A random-field ferromagnet on the diamond lattice, repeating every 24 sites

The infinite diamond lattice has sites (0,0,0), (1,1,1), repeated with periods (2,2,0), (2,0,2) and (0,2,2), with metric R² = x² + y² + z². Spins σ = ±1 have H = −Σ J σσ′ − Σ η σ, with bonds on the pairs at R² = 3. The couplings have periods (6,6,0), (4,0,4) and (0,4,4). A cell's sites are a (0,0,0), b (2,2,0), c (4,4,0), d (1,1,1), e (3,3,1), f (5,5,1), g (2,0,2), h (0,2,2), i (4,2,2), j (2,4,2), k (6,4,2), l (4,6,2), m (3,1,3), n (1,3,3), o (5,3,3), p (3,5,3), q (7,5,3), r (5,7,3), s (2,2,4), t (4,4,4), u (6,6,4), v (3,3,5), w (5,5,5), x (7,7,5). Two letters name a bond, which may cross into the next cell. Unless listed, J = 1 and η = 0.

Sample 1: η = −2 on g, n; η = 2 on s; η = −3 on c, k, p, q, u; η = 3 on i; η = −4 on a, m; η = 4 on b, v, x.
Sample 2: η = 1 on h, l; η = 2 on j, u; η = 3 on x; η = −4 on b, i, q; η = 4 on r.
Sample 3: η = −1 on b, j, r; η = 1 on h, l, m, w; η = −2 on p, s; η = −3 on a, x; η = 3 on u; η = −4 on i, v; η = 4 on c.
Sample 4: η = 1 on k, w; η = −2 on d; η = 2 on o, s, x; η = −3 on f, h; η = 3 on a; η = −4 on m; η = 4 on n.

Bound each sample's ground-state energy per cell, E₀, over all configurations of the infinite lattice.

Per cell, E = −S + 2W, where S is the sum of the strengths |J| and |η|, and W is that sum over the broken (positive) terms. A path of bonds between opposite fields, written [a…b], must break a bond or an end's field. If such paths are weighted so that those through each term add to at most its strength, their total weight is at most W. Those tried here repeat no letter and have at most 6 terms.

Sample 1 has S = 92. Its shortest candidates have 3 terms ([bp], [gv], [im], [kx], [ms], [ns], [ux]), and the best weights give W ≥ 7. Breaking bp, gv, im, kx, ms, ns, ux in every cell would pay for these, but gives [adb] no break. Allowing up to 4, 5 terms (33, 106 candidates) gives 14, 15.
The certificate puts weight 1 on [bp], [gv], [im], [kx], [ms], [ns], [ux], [adb], [bec], [bok], [iwu], [ptv], [plx], [crhv], [iejn]. So E₀ ≥ −92 + 2·15 = −62.
Setting σ = +1 only on s, v, x breaks gv, hv, kx, lx, ms, ns, tv, ux, b, i (a single letter is a field), so W = 15 and E₀ = −62. The shortest paths proved 47% of W.

Sample 2 has S = 73. Its shortest candidate has 3 terms ([qu]), and the best weights give W ≥ 1. Breaking qu in every cell would pay for it, but gives [bpj] no break. Allowing up to 4, 5, 6 terms (12, 36, 134 candidates) gives 7, 10, 11.
The certificate puts weight 1 on [qu], [bpl], [iwu], [iej], [qkx], [becr], [bdhr], [hvgq], [imsx], [botpj], [qcflr]. So E₀ ≥ −73 + 2·11 = −51.
Setting σ = +1 only on l, r, u, x breaks cr, fl, hr, kx, lp, qu, sx, uw, h, j, so W = 11 and E₀ = −51. The shortest paths proved 9.1% of W. A ground state can break terms with spare strength only at zero density, and here these are ad, af, am, an, dg, fk, gm, hn, io, jn, jw, ko, lx, ns, ru, sv, tv, tw, ux, i, r, x.

Sample 3 has S = 80. Its shortest candidates have 3 terms ([am], [cr], [hr], [hv], [im], [iw], [jw], [lp], [lr], [lx], [ms], [ru], [ux]), and the best weights give W ≥ 6. Breaking hv, ux, l, m, r, w in every cell would pay for these, but gives [anh] no break. Allowing up to 4, 5 terms (38, 109 candidates) gives 9, 11.
The certificate puts weight 1 on [cr], [hv], [iw], [im], [lx], [ux], [afc], [bec], [jwu], [cqkx], [uqgv]. So E₀ ≥ −80 + 2·11 = −58.
Setting σ = −1 on the whole cell breaks c, h, l, m, u, w, so W = 11 and E₀ = −58. The shortest paths proved 55% of W.

Sample 4 has S = 75. Its shortest candidates have 3 terms ([ad], [af], [am], [fk], [hn], [ms]), and the best weights give W ≥ 6. Breaking ad, af, am, fk, hn, ms in every cell would pay for these, but gives [dbo] no break. Allowing up to 4, 5 terms (22, 58 candidates) gives 10, 12.
The certificate puts weight 1 on [ad], [am], [af], [fk], [hn], [ms], [dbo], [flx], [miw], [hvto], [hrux], [mgvs]. So E₀ ≥ −75 + 2·12 = −51.
Setting σ = +1 on the whole cell breaks d, f, h, m, so W = 12 and E₀ = −51. The shortest paths proved 50% of W.

All this took 0.1 s, with the cell's paths already listed.